A two-dimensional exciton moving across a magnetic field

An electron and a hole with mass ratio m_h/m_e = 7 have pseudomomentum K = 1 across a field B = 4, which puts their guiding centres K/B = 0.25 apart. In units with reduced mass and Coulomb coupling 1, their relative motion has H = ½(p + A)² + 0.875(x − 0.25)² + 0.875y² − 1/r, with A = (−1.5y, 1.5x). Enclose E, the lowest level, in the 2D continuum.

Bounds, including intermediate ones, are rounded outwards (lower ones down, upper ones up), and each ε up to which W ≥ 0 is proved is rounded down. Gaps and percentages come from the printed numbers.

Expanded, H = H₀ − 1/r with H₀ = ½p² + 2r² − 0.4375x + 1.5L_z + 7/128. Its normal modes have Ω⁴ − 12.5Ω² + 3.0625 = 0, or Ω = 0.5 and 3.5. So its spectrum starts at E₀ = 2.

By the diamagnetic inequality, 0.445(p + A)² − 1/r ≥ −2/0.89. The rest of H is at least 0.468, so E ≥ −1.780. Giving 0.2p² to the attraction puts its level n = 1/2 at −2/0.4. Then H₀ − 0.2p² has Ω⁴ − 9.3Ω² + 0.0225 = 0, or Ω = 0.049193 and 3.0492; and a classical minimum of −21/64, so it's at least 1.221. Together, E ≥ −3.779. From above, the trial function e^(−λr) with n, m = 1/2, 0 has ⟨H⟩ = 0.5λ² − 2λ + 7/128 + 3/λ², and λ = 2.4 gives E ≤ −1.344.

To prove E ≥ ε, show that H − ε has no negative eigenvalue. For a share t of the kinetic energy, write H − ε = [t(p² + λ²)/2 − 1/r] + W. The bracket is diagonal in the Sturmians, which are Coulomb functions with the common exponent λ and ⟨1/r⟩ = 1. Its entries are tλn − 1, with n = radial nodes + |m| + ½, so only the first few are negative. If W ≥ 0, then W ≥ WP(PWP)⁻¹PW for any projector P (Aronszajn), and with P on a few Sturmians that leaves a finite matrix. For one function φ, with w = ⟨s, Wφ⟩ on each Sturmian s, the determinant changes sign, so that one negative eigenvalue is lifted, if ⟨φ, Wφ⟩ + Σw²/(tλn − 1) < 0. Sturmians left out of a table have w = 0.

Take t = 0.37, λ = 4 and ε = −1.6. Then H₀ − 0.185p² has Ω⁴ − 9.54Ω² + 0.0729 = 0, or Ω = 0.087451 and 3.0875; and a classical minimum of −259/1536, so it's at least 1.4188. That is at least ε + tλ²/2 = 1.36, so W ≥ 0. For the single Sturmian φ with n, m = 1/2, 0, which L_z annihilates,
  Wφ = [1.26/r − 6.3453125 + 2r² − 0.4375x]φ.
The table has each operator's element between s and φ at λ = 1. By scaling, w is their sum with the weights −6.3453125/4 ≈ −1.58633, 2/4³ = 0.03125 and −0.4375/4² ≈ −0.0273438, plus 1.26 for s = φ.
s (n, m) | overlap | r² | x | w | tλn − 1 | w²/(tλn − 1)
1/2, 0 | 1/2 | 3/4 | 0 | 0.4903 | −0.26 | −0.9246
3/2, 0 | −1/2 | −9/4 | 0 | 0.7229 | 1.22 | 0.4283
3/2, 1 | 0 | 0 | 3√2/8 | −0.01450 | 1.22 | 1.7e-4
3/2, −1 | 0 | 0 | 3√2/8 | −0.01450 | 1.22 | 1.7e-4
5/2, 0 | 0 | 9/4 | 0 | 0.07031 | 2.7 | 0.0018
5/2, 1 | 0 | 0 | −√6/8 | 0.008372 | 2.7 | 2.6e-5
5/2, −1 | 0 | 0 | −√6/8 | 0.008372 | 2.7 | 2.6e-5
7/2, 0 | 0 | −3/4 | 0 | −0.02344 | 4.18 | 1.3e-4
The last column and ⟨φ, Wφ⟩ = 0.4903 add up to −0.0037 < 0. That lifts the bracket's only negative entry, so E ≥ −1.6.

A mixture φ = Σ c·s does better, at t = 0.24, λ = 5 and ε = −1.43. Then H₀ − 0.12p² has Ω⁴ − 10.58Ω² + 0.6241 = 0, or Ω = 0.24356 and 3.2436; and a classical minimum of −0.037381, so it's at least 1.7061. That covers ε + tλ²/2 = 1.57. With ⟨X⟩ for ⟨s, Xφ⟩ at λ = 5,
  w = ⟨s, Wφ⟩ = 3.8·n·c − 11.0153125⟨1⟩ + 2⟨r²⟩ − 0.4375⟨x⟩, as L_z annihilates φ.
s (n, m) | c | ⟨1⟩ | ⟨r²⟩ | ⟨x⟩ | w | tλn − 1 | w²/(tλn − 1)
1/2, 0 | 15 | 2.0000 | 0.19800 | 0 | 6.8654 | −0.4 | −117.83
3/2, 0 | −5 | −3.2000 | −0.78600 | 0 | 5.1770 | 0.8 | 33.502
3/2, 1 | 0 | 0 | 0 | 0.70004 | −0.30627 | 0.8 | 0.117
3/2, −1 | 0 | 0 | 0 | 0.70004 | −0.30627 | 0.8 | 0.117
5/2, 0 | 1 | 1.5000 | 1.2300 | 0 | −4.5630 | 2 | 10.410
5/2, 1 | 0 | 0 | 0 | −0.79608 | 0.34829 | 2 | 0.0607
5/2, −1 | 0 | 0 | 0 | −0.79608 | 0.34829 | 2 | 0.0607
7/2, 0 | 0 | −0.30000 | −0.95400 | 0 | 1.3966 | 3.2 | 0.610
7/2, 1 | 0 | 0 | 0 | 0.36373 | −0.15913 | 3.2 | 0.00791
7/2, −1 | 0 | 0 | 0 | 0.36373 | −0.15913 | 3.2 | 0.00791
9/2, 0 | 0 | 0 | 0.37200 | 0 | 0.74400 | 4.4 | 0.126
9/2, 1 | 0 | 0 | 0 | −0.067082 | 0.029348 | 4.4 | 1.96e-4
9/2, −1 | 0 | 0 | 0 | −0.067082 | 0.029348 | 4.4 | 1.96e-4
11/2, 0 | 0 | 0 | −0.060000 | 0 | −0.12000 | 5.6 | 0.00257
Here Σ cw = 72.53 and the last column sums to −72.81. Their total is negative, so E ≥ −1.43.

Now P takes all Sturmians with n ≤ N. The upper bound is Rayleigh–Ritz's in the same shells, with its own λ, and both are checked in interval arithmetic.
N | functions | λ | t | lower | upper | gap/binding | seconds, given λ
1/2 | 1 | 2.6 | 0.42 | −1.58 | −1.344 | 0.069 | 0.02
3/2 | 4 | 3.5 | 0.4 | −1.426 | −1.399 | 0.0079 | 0.03
5/2 | 9 | 3 | 0.42 | −1.4198 | −1.4066 | 0.0039 | 0.03
9/2 | 25 | 4 | 0.35 | −1.41088 | −1.410492 | 1.1e-4 | 0.03
13/2 | 49 | 6 | 0.1779 | −1.410604 | −1.4105854 | 5.5e-6 | 0.1
19/2 | 100 | 5 | 0.24 | −1.410590313 | −1.410590261 | 1.5e-8 | 0.08
The binding energy obeys 3.410590261 ≤ E₀ − E ≤ 3.410590313, and relative gaps use its lower end. The earlier lower bounds fall short of the best upper one by 11% (diamagnetic inequality), 69% (shared kinetic energy), 5.6% (one-function projection) and 0.57% (mixture).

Perturbation theory from −2 adds 0.8046875 at first order, and −159/256 (|m| = 0) and −0.01570 (|m| = 1) at second order. Its total, −1.832, is below the best lower bound by 12% of the binding energy.

Keeping only the lowest angular momenta, at N = 9/2 and the same λ, with t searched afresh:
max abs(m) | its weight in ψ at N = 19/2 (uncertified) | lower | upper
0 | 0.9982 | −1.4134 | −1.4048
1 | 0.0017 | −1.41088 | −1.41047
2 | 4.3e-6 | −1.41088 | −1.410492
3 | 1.5e-8 | −1.41088 | −1.410492

At N = 9/2 and λ = 4, a small t leaves more Sturmians with tλn < 1, and a large t makes W ≥ 0 fail sooner:
t | 1/(tλ) | W ≥ 0 is proved up to ε = | lower
0.03 | 8.33 | 1.727 | none found
0.09 | 2.78 | 1.179 | −1.4132
0.2 | 1.25 | 0.162 | −1.41127
0.35 | 0.714 | −1.311 | −1.41088
0.39 | 0.641 | −1.811 | −1.811

The best Ritz function's moments (uncertified), with the first trial's in brackets, are ⟨1/r⟩ ≈ 4.68 (4.80), ⟨x²⟩ ≈ 0.112 (0.130), ⟨y²⟩ ≈ 0.111 (0.130), ⟨x⟩ ≈ 0.0261 (0) and ⟨L_z⟩ ≈ −0.00114 (0).

Varying m_h/m_e, which leaves E₀ the same:
m_h/m_e | binding at least | at most
1.25 | 3.3615 | 3.3618
2 | 3.3694 | 3.3698
5 | 3.3990 | 3.3991
7 | 3.4105 | 3.4106

The lowest level of H + gx is concave in g, and its slope is the mean ⟨x⟩. So the chords between lower bounds at ±g and E ≤ −1.410590261 enclose that mean.
g | lower at g | lower at −g | mean ≥ | ≤
0.1 | −1.408281451 | −1.413504252 | 0.0230 | 0.0292
0.01 | −1.410332294 | −1.410854383 | 0.02579 | 0.02642
0.001 | −1.410564239 | −1.410616448 | 0.02602 | 0.02619
The exciton's velocity is dE/dK = 0.4375·(0.25 − ⟨x⟩), so 0.097916 ≤ dE/dK ≤ 0.097992, against 7/64 without the field.